Bazley's projection for a perturbed oscillator on the half-line

(a) A particle on the half-line x > 0, with ψ(0) = 0, has H = −d²/dx² + V with V = V₀ + P, V₀ = 4x² and P = 4/x⁶ (ħ²/2m = 1). E₀ is its lowest energy. Bound E₀ from below using only matrix elements of 1/P.
(b) As in (a), with P = 12/x⁶.

Bounds are rounded outwards (lower ones down, upper ones up). Gaps and percentages come from the rounded numbers as printed.

(a) Writing ψ = xf(x) makes f a radial function in 3 dimensions, with ∇²f = f″ + 2f′/x and weight x².

With V₀ alone the levels are eₙ = 2(4n + 3), so E₀ ≥ 6. As P > 0, Cauchy–Schwarz gives P ≥ Σ|φᵢ⟩(M⁻¹)ᵢⱼ⟨φⱼ| over the first few eigenfunctions, with Mᵢⱼ = (φᵢ, φⱼ/P). This leaves all other levels unmoved. Here 1/P = x⁶/4. In units of ‖φ₀‖², integrals are averages over e^(−2x²), with ⟨xⁿ⁺²⟩/⟨xⁿ⟩ = (n + 3)/4.

Start with φ₀ = e^(−x²):
  M₀₀ = ⟨x⁶/4⟩ = 105/256
The lowest level moves to 6 + 256/105 = 886/105, which is under e₁ = 14 and so bounds E₀.

Add φ₁ = (1 − 4x²/3)e^(−x²), of energy 14 and squared norm 2/3:
  M₀₁ = ⟨x⁶/4 − x⁸/3⟩ = 105/256 − 315/256 = −105/128
  M₁₁ = ⟨x⁶/4 − 2x⁸/3 + 4x¹⁰/9⟩ = 105/256 − 315/128 + 1155/256 = 315/128
On this span the operator is diag(e) + M⁻¹diag(‖φ‖²) = [[466/35, 512/315], [256/105, 4666/315]]. Its characteristic equation 33075E² − 930300E + 6391996 = 0 has no root below 11.93, which is under e₂ = 22 and so bounds E₀.

Upper bound. Take f = (x² + 15x⁴/2)φ with φ = e^(−5x²/4). Averaging over the normalized φ², ⟨xⁿ⁺²⟩/⟨xⁿ⟩ = (n + 3)/5, so ⟨1/x²⟩ = 5, ⟨x²⟩ = 3/5, ⟨x⁴⟩ = 3/5, ⟨x⁶⟩ = 21/25, ⟨x⁸⟩ = 189/125 and ⟨x¹⁰⟩ = 2079/625. Then
  norm = ⟨225x⁸/4 + 15x⁶ + x⁴⟩ = 1701/20 + 63/5 + 3/5 = 393/4
  kinetic = ⟨5625x¹⁰/16 − 4125x⁸/4 + 2725x⁶/4 + 110x⁴ + 4x²⟩ = 18711/16 − 6237/4 + 2289/4 + 66 + 12/5 = 20067/80
  potential = ⟨225x¹⁰ + 60x⁸ + 4x⁶ + 225x² + 60 + 4/x²⟩ = 18711/25 + 2268/25 + 84/25 + 135 + 60 + 20 = 26438/25
and E₀ ≤ (20067/80 + 26438/25)/(393/4) < 13.32.

So 11.93 ≤ E₀ ≤ 13.32, a gap of 21% of the shift that P causes (6.78). Numerically (uncertified) E₀ ≈ 12.776. On the same scale the lower bounds 6.00, 8.43 and 11.93 miss it by 100%, 64% and 12%, and the upper by 8.0%.

(b) With V₀ alone the levels are eₙ = 2(4n + 3), so E₀ ≥ 6. Here 1/P = x⁶/12.

Start with φ₀ = e^(−x²):
  M₀₀ = ⟨x⁶/12⟩ = 35/256
The lowest level moves to 6 + 256/35 = 466/35, which is under e₁ = 14 and so bounds E₀.

Add φ₁ = (1 − 4x²/3)e^(−x²), of energy 14 and squared norm 2/3:
  M₀₁ = ⟨x⁶/12 − x⁸/9⟩ = 35/256 − 105/256 = −35/128
  M₁₁ = ⟨x⁶/12 − 2x⁸/9 + 4x¹⁰/27⟩ = 35/256 − 105/128 + 385/256 = 105/128
On this span the operator is diag(e) + M⁻¹diag(‖φ‖²) = [[978/35, 512/105], [256/35, 1726/105]]. Its characteristic equation 3675E² − 163100E + 1556956 = 0 has no root below 13.89, which is under e₂ = 22 and so bounds E₀.

Upper bound. Take f = (x² + 7x⁴)φ with φ = e^(−x²). Averaging over the normalized φ², ⟨xⁿ⁺²⟩/⟨xⁿ⟩ = (n + 3)/4, so ⟨1/x²⟩ = 4, ⟨x²⟩ = 3/4, ⟨x⁴⟩ = 15/16, ⟨x⁶⟩ = 105/64, ⟨x⁸⟩ = 945/256 and ⟨x¹⁰⟩ = 10395/1024. Then
  norm = ⟨49x⁸ + 14x⁶ + x⁴⟩ = 46305/256 + 735/32 + 15/16 = 52425/256
  kinetic = ⟨196x¹⁰ − 728x⁸ + 620x⁶ + 104x⁴ + 4x²⟩ = 509355/256 − 85995/32 + 16275/16 + 195/2 + 3 = 107523/256
  potential = ⟨196x¹⁰ + 56x⁸ + 4x⁶ + 588x² + 168 + 12/x²⟩ = 509355/256 + 6615/32 + 105/16 + 441 + 168 + 48 = 732147/256
and E₀ ≤ (107523/256 + 732147/256)/(52425/256) = 55978/3495 < 16.02.

So 13.89 ≤ E₀ ≤ 16.02, a gap of 24% of the shift that P causes (8.98). Numerically (uncertified) E₀ ≈ 14.977. On the same scale the lower bounds 6.00, 13.31 and 13.89 miss it by 100%, 19% and 12%, and the upper by 12%.